A sum of squares for the Hubbard model on an open chain of four sites

The operator cᵢσ removes an electron of spin σ, with nᵢσ = c†ᵢσcᵢσ and nᵢ = nᵢ↑ + nᵢ↓. Summing over both spins, over all sites and over the bonds 1–2, 2–3, 3–4, H = −Σ t(c†ᵢσcⱼσ + h.c.) + Σ U nᵢ↑nᵢ↓. There are N particles. Enclose the lowest eigenvalue E₀ for
  (a) t = 1 on 2–3 and 3 elsewhere; U = 4; N = 2
  (b) t = 1; U = 3; N = 4

Bounds are rounded outwards (lower ones down, upper ones up). Unless stated otherwise, percentages come from the rounded numbers as printed.

(a) The aim is to write the energy as a constant plus squares A†A, whose means cannot be negative. H is unchanged by complex conjugation, ↑ ↔ ↓ and the site permutation (1 4)(2 3). Average the ground state over the group that these generate, and write ≃ between operators that then have equal means. Then H ≃ −24c†₁↑c₂↑ − 4c†₂↑c₃↑ + 8n₁↑n₁↓ + 8n₂↑n₂↓. Take
  A₁ = 6n₁↑ − 5c†₁↑c₂↑ (a G condition, as squares of one-body operators are called)
    A₁†A₁ = 36n₁↑ + 25n₂↑ − 25n₁↑n₂↑ − (30c†₁↑c₂↑ + h.c.) ≃ 36n₁↑ + 25n₂↑ − 60c†₁↑c₂↑ − 25n₁↑n₂↑
  A₂ = n₄↑n₄↓
    A₂² = n₄↑n₄↓ ≃ n₁↑n₁↓
  A₃ = n₂↑ − c†₂↑c₃↑ (a G condition)
    A₃†A₃ = n₂↑ + n₃↑ − n₂↑n₃↑ − (c†₂↑c₃↑ + h.c.) ≃ 2n₂↑ − 2c†₂↑c₃↑ − n₂↑n₃↑
  (Σn − 2) ≃ −2 + 4n₁↑ + 4n₂↑, whose mean is 0
Let W = 2A₁†A₁ + 40A₂² + 10A₃†A₃ − 18(Σn − 2), and compare it with the energy term by term:
operator | coefficient in W | in 5H
c†₁↑c₂↑ | 2·(−60) = −120 | −120
c†₂↑c₃↑ | 10·(−2) = −20 | −20
n₁↑n₁↓ | 40 | 40
n₂↑n₂↓ | 0 | 40
n₁↑ | 2·36 − 18·4 = 0 | 0
n₂↑ | 2·25 + 10·2 − 18·4 = −2 | 0
n₁↑n₂↑ | 2·(−25) = −50 | 0
n₂↑n₃↑ | 10·(−1) = −10 | 0
1 | −18·(−2) = 36 | 0
So 5H ≃ W − 36 + 2n₂↑ + 50n₁↑n₂↑ + 40n₂↑n₂↓ + 10n₂↑n₃↑. As ⟨W⟩ ≥ 0 and products of n's have means in [0, 1] and the other terms in [−½, ½], E₀ ≥ −36/5 = −7.2.

For an upper bound, take the product (unnormalized; a ket lists its sites' occupations 0, ↑, ↓ or 2, and its own creation operators stand in the order of those sites, ↑ before ↓):
  |↑0⟩ + |0↑⟩ on sites 1 and 2, with ⟨c†₁↑c₂↑⟩ = 1/2, ⟨c†₁↓c₂↓⟩ = ⟨n₁↑n₁↓⟩ = ⟨n₂↑n₂↓⟩ = 0
  |↑0⟩ + |0↑⟩ on sites 3 and 4, with ⟨c†₃↑c₄↑⟩ = 1/2, ⟨c†₃↓c₄↓⟩ = ⟨n₃↑n₃↓⟩ = ⟨n₄↑n₄↓⟩ = 0
The blocks are created one after another. Between two of them, hopping has mean 0, and densities are independent. This gives −12·(1/2) = −6 from the hopping and 0 from the interaction. So ⟨H⟩ = −6.

Hence −7.2 ≤ E₀ ≤ −6, a gap of 20% of the energy that the trial state gains by hopping (6). Numerically (uncertified) E₀ ≈ −6.5131, so the lower bound has 57% of the slack. Of the unrounded lower bound's slack in the ground state, in shares rounded to add up, the squares in turn hold 10%, 11%, 33%, and the leftover terms 46%.

(b) Average as before. Then H ≃ −8c†₁↑c₂↑ − 4c†₂↑c₃↑ + 6n₁↑n₁↓ + 6n₂↑n₂↓. Take
  A₁ = 5c†₁↑ + 16c†₂↑ + 6c†₃↑ − 9n₂↓c†₂↑
    A₁†A₁ = 317 − 25n₁↑ − 256n₂↑ − 207n₂↓ − 36n₃↑ + 207n₂↑n₂↓ − (80c†₁↑c₂↑ + 30c†₁↑c₃↑ + 96c†₂↑c₃↑ − 45n₂↓c†₁↑c₂↑ − 54n₂↓c†₂↑c₃↑ + h.c.) ≃ 317 − 25n₁↑ − 499n₂↑ − 160c†₁↑c₂↑ − 60c†₁↑c₃↑ − 192c†₂↑c₃↑ + 207n₂↑n₂↓ + 90n₂↑c†₁↓c₂↓ + 108n₂↑c†₂↓c₃↓
  A₂ = 2n₃↓ − 4n₄↑ − 2c†₂↑c₃↑ + 2c†₃↑c₂↑ − 2c†₃↑c₄↑ + 5c†₄↑c₃↑ − 6n₄↑n₄↓
    A₂†A₂ = 4n₂↑ + 29n₃↑ + 4n₃↓ + 20n₄↑ − 8n₂↑n₃↑ − 29n₃↑n₄↑ − 16n₃↓n₄↑ + 84n₄↑n₄↓ − 24n₃↓n₄↑n₄↓ − (4c†₂↑c₄↑ + 20c†₃↑c₄↑ − 14n₃↑c†₂↑c₄↑ − 6n₃↓c†₃↑c₄↑ + 30n₄↓c†₃↑c₄↑ + h.c.) ≃ 20n₁↑ + 37n₂↑ − 40c†₁↑c₂↑ − 8c†₁↑c₃↑ + 84n₁↑n₁↓ − 29n₁↑n₂↑ − 16n₁↑n₂↓ − 8n₂↑n₃↑ − 60n₁↑c†₁↓c₂↓ + 28n₂↑c†₁↑c₃↑ + 12n₂↑c†₁↓c₂↓ − 24n₁↑n₁↓n₂↑
  A₃ = 8n₂↑ − 7c†₂↑c₁↑ − 6c†₂↑c₃↑ + 9n₂↑n₂↓
    A₃†A₃ = 49n₁↑ + 64n₂↑ + 36n₃↑ − 49n₁↑n₂↑ + 225n₂↑n₂↓ − 36n₂↑n₃↑ − (56c†₁↑c₂↑ − 42c†₁↑c₃↑ + 48c†₂↑c₃↑ + 42n₂↑c†₁↑c₃↑ + 63n₂↓c†₁↑c₂↑ + 54n₂↓c†₂↑c₃↑ + h.c.) ≃ 49n₁↑ + 100n₂↑ − 112c†₁↑c₂↑ + 84c†₁↑c₃↑ − 96c†₂↑c₃↑ − 49n₁↑n₂↑ + 225n₂↑n₂↓ − 36n₂↑n₃↑ − 84n₂↑c†₁↑c₃↑ − 126n₂↑c†₁↓c₂↓ − 108n₂↑c†₂↓c₃↓
  A₄ = 2c†₁↑c†₁↓ + c†₁↑c†₂↓ (a Q condition, as squares of pairs c†c† are called)
    A₄†A₄ = 5 − 5n₁↑ − 4n₁↓ − n₂↓ + 4n₁↑n₁↓ + n₁↑n₂↓ − (2c†₁↓c₂↓ − 2n₁↑c†₁↓c₂↓ + h.c.) ≃ 5 − 9n₁↑ − n₂↑ − 4c†₁↑c₂↑ + 4n₁↑n₁↓ + n₁↑n₂↓ + 4n₁↑c†₁↓c₂↓
  (Σn − 4) ≃ −4 + 4n₁↑ + 4n₂↑, whose mean is 0
Let W = A₁†A₁ + 3A₂†A₂ + A₃†A₃ + 45A₄†A₄ + 81(Σn − 4):
operator | in W | in 72H
c†₁↑c₂↑ | −160 + 3·(−40) − 112 + 45·(−4) = −572 | −576
c†₂↑c₃↑ | −192 − 96 = −288 | −288
n₁↑n₁↓ | 3·84 + 45·4 = 432 | 432
n₂↑n₂↓ | 207 + 225 = 432 | 432
n₁↑ | −25 + 3·20 + 49 + 45·(−9) + 81·4 = 3 | 0
c†₁↑c₃↑ | −60 + 3·(−8) + 84 = 0 | 0
n₂↑c†₁↓c₂↓ | 90 + 3·12 − 126 = 0 | 0
n₂↑ | −499 + 3·37 + 100 + 45·(−1) + 81·4 = −9 | 0
n₂↑c†₂↓c₃↓ | 108 − 108 = 0 | 0
n₁↑n₂↓ | 3·(−16) + 45 = −3 | 0
n₁↑n₁↓n₂↑ | 3·(−24) = −72 | 0
n₂↑n₃↑ | 3·(−8) − 36 = −60 | 0
n₂↑c†₁↑c₃↑ | 3·28 − 84 = 0 | 0
n₁↑n₂↑ | 3·(−29) − 49 = −136 | 0
n₁↑c†₁↓c₂↓ | 3·(−60) + 45·4 = 0 | 0
1 | 317 + 45·5 + 81·(−4) = 218 | 0
So 72H ≃ W − 218 − 3n₁↑ + 9n₂↑ − 4c†₁↑c₂↑ + 136n₁↑n₂↑ + 3n₁↑n₂↓ + 60n₂↑n₃↑ + 72n₁↑n₁↓n₂↑. Thus E₀ ≥ (−218 − 3 − 2)/72 = −223/72 ≥ −3.0973.

For an upper bound, take the product:
  |20⟩ + 2|↑↓⟩ − 2|↓↑⟩ + |02⟩ on sites 1 and 2, with ⟨c†₁↑c₂↑⟩ = ⟨c†₁↓c₂↓⟩ = 2/5, ⟨n₁↑n₁↓⟩ = ⟨n₂↑n₂↓⟩ = 1/10
  |20⟩ + 2|↑↓⟩ − 2|↓↑⟩ + |02⟩ on sites 3 and 4, with ⟨c†₃↑c₄↑⟩ = ⟨c†₃↓c₄↓⟩ = 2/5, ⟨n₃↑n₃↓⟩ = ⟨n₄↑n₄↓⟩ = 1/10
This gives −8·(2/5) = −16/5 from the hopping and 12·(1/10) = 6/5 from the interaction. So ⟨H⟩ = −2.

Hence −3.0973 ≤ E₀ ≤ −2, a gap of 34% of the energy that the trial state gains by hopping (3.2). Numerically E₀ ≈ −2.3474, so the lower bound has 68% of the slack. The squares hold 24%, 15%, 13%, 3%, and the leftover terms 45%.